Lower bounds from spin-reflection positivity for a C₁₂H₁₂ non-Kekulé diradical with one hexagon in the Hubbard model

The molecule is C₁₂H₁₂, with the SMILES [CH2]C(=C)c1cccc(C([CH2])=C)c1. Its 12 carbons, numbered in that order, have one π orbital each, and the 12 bonds are 1–2–3, 4–5–…–10, 2–4, 4–12, 8–12 and 9–11. The Hamiltonian is H = −t Σ hᵢⱼ + U Σ nᵢ↑nᵢ↓, where hᵢⱼ = Σσ (c†ᵢσ cⱼσ + h.c.) hops along a bond. Here t = 1 and U = 8, so energies are in units of t.

E(M) is the lowest energy of this finite lattice model with 12 π electrons and Sᶻ = M, that is, with total spin at least M. We certify these energies and the spin gap.

Bounds are rounded outwards (lower ones down, upper ones up), unless marked ≈. Differences and percentages come from the printed numbers, and errors marked < are rounded up.

Atoms 1, 3, 4, 6, 8, 10 and 11 form one sublattice, against five in the other, and we start from half the difference, M = 1. Exchange particles and holes for the down spins, with a sign on one sublattice. A state becomes a 792×792 matrix W, indexed by the occupations a of seven up electrons and b of seven down holes. H acts as L(W) = TW + WT + D∘W, where T is the spinless hopping, ∘ multiplies entries, and D(a, b) = 56 − 8a·b. The cross term is minus a Gram matrix.

Replacing a Hermitian W by |W| can't raise that term and changes no other, so some lowest state has W₀ ⪰ 0 (Lieb). If W ≻ 0 and L(W) ⪰ eW, then E(1) tr(W₀W) = tr(W₀L(W)) ≥ e tr(W₀W). This matrix form of Barta's bound needs only 792×792 factorizations for 627,264 amplitudes. The Hückel levels are ±2.288, ±1.848, ±1.414, ±0.874, ±0.765 and 0 (twice). W = 1 has L(W) = 2T, so the lowest seven give e ≈ 2×(−7.189) = −14.378. The best determinant found gives −2.93850 and a converged Lanczos vector −3.79735. Errors below are measured from the latter, as shares of the correlation energy between the two, 0.85885.

The matrix exp(−βT) is a projected spin-density-wave state, and multiplying its entries by exp(−gD), a Gutzwiller factor, keeps it positive. With tr W² = 1 and δ = 10⁻⁷ added to the diagonal, the largest e and the Rayleigh quotient bracket E(1) (a dash is below −100):

β | g = 0 | g = 0.05 | g = 0.1 | g = 0.2 | g = 0.3
0.1 | [−9.5, −2.0] | [−10.9, −1.4] | [−12.0, −1.0] | [−13.3, −0.4] | [−14, −0.2]
0.2 | [−5.8, −2.96] | [−8.0, −2.4] | [−9.8, −1.8] | [−12.2, −0.9] | [−13.4, −0.4]
0.3 | [−15, −3.01] | [−5.7, −3.01] | [−8.0, −2.4] | [−11.1, −1.3] | [−12.8, −0.6]
0.5 | [−56, −1.5] | [−12.3, −3.12] | [−5.2, −3.19] | [−9.3, −2.0] | [−11.9, −1.0]
1 | [–, 2.9] | [−39, −1.2] | [−10.4, −3.12] | [−6.9, −2.91] | [−10.2, −1.6]
2 | [–, 6.4] | [−61, 1.3] | [−22, −1.8] | [−10.4, −3.15] | [−10.3, −1.9]

The best lower bound here, at β = 0.5 and g = 0.1, errs by 163%, and the best upper bound, at the same point, by 71%. Lanczos vectors grown from W = 1 needn't be positive, so δ is tuned for their lower bounds.

steps | least eigenvalue of W | δ | E(1) ≥ | error | E(1) ≤ | error
4 | −0.003 | 0.03 | −5.97 | 253% | −3.143 | 76%
8 | −0.01 | 0.03 | −6.90 | 361% | −3.559 | 28%
12 | −0.007 | 0.03 | −8.41 | 537% | −3.680 | 14%
16 | −0.006 | 0.1 | −10.27 | 754% | −3.737 | 7.0%
24 | −0.003 | 0.01 | −10.40 | 769% | −3.7920 | 0.62%
32 | −6×10⁻⁴ | 0.003 | −7.98 | 487% | −3.79694 | 0.048%
48 | −2×10⁻⁵ | 10⁻⁴ | −5.07 | 148% | −3.79735 | <0.002%

After 143 Lanczos steps, W's eigenvalues begin 0.528, 0.297, 0.188, 0.188 and 0.185. With δ = 10⁻¹⁰ it proves −3.79737 ≤ E(1) ≤ −3.79735, in 14 s. Other sectors go the same way.

M | size of W | free electrons | E(M) ≥ | E(M) ≤ | E(M) − E(M − 1)
0 | 924 | −14.378 | −3.7974 | −3.7973 | –
1 | 792 | −14.378 | −3.7974 | −3.7973 | [−0.0001, 0.0001]
2 | 495 | −12.848 | −3.5100 | −3.5099 | [0.2873, 0.2875]
3 | 220 | −11.100 | −2.9486 | −2.9485 | [0.5613, 0.5615]
4 | 66 | −8.272 | −2.2043 | −2.2042 | [0.7442, 0.7444]
5 | 12 | −4.576 | −1.1558 | −1.1557 | [1.0484, 1.0486]
6 | 1 | 0.000 | 0.0000 | 0.0000 | [1.1557, 1.1558]

So E(1) belongs to a triplet, no state lies more than 0.0001 below it, and the lowest state of higher spin is 0.2873 to 0.2875 above it, against 1.530 for free electrons.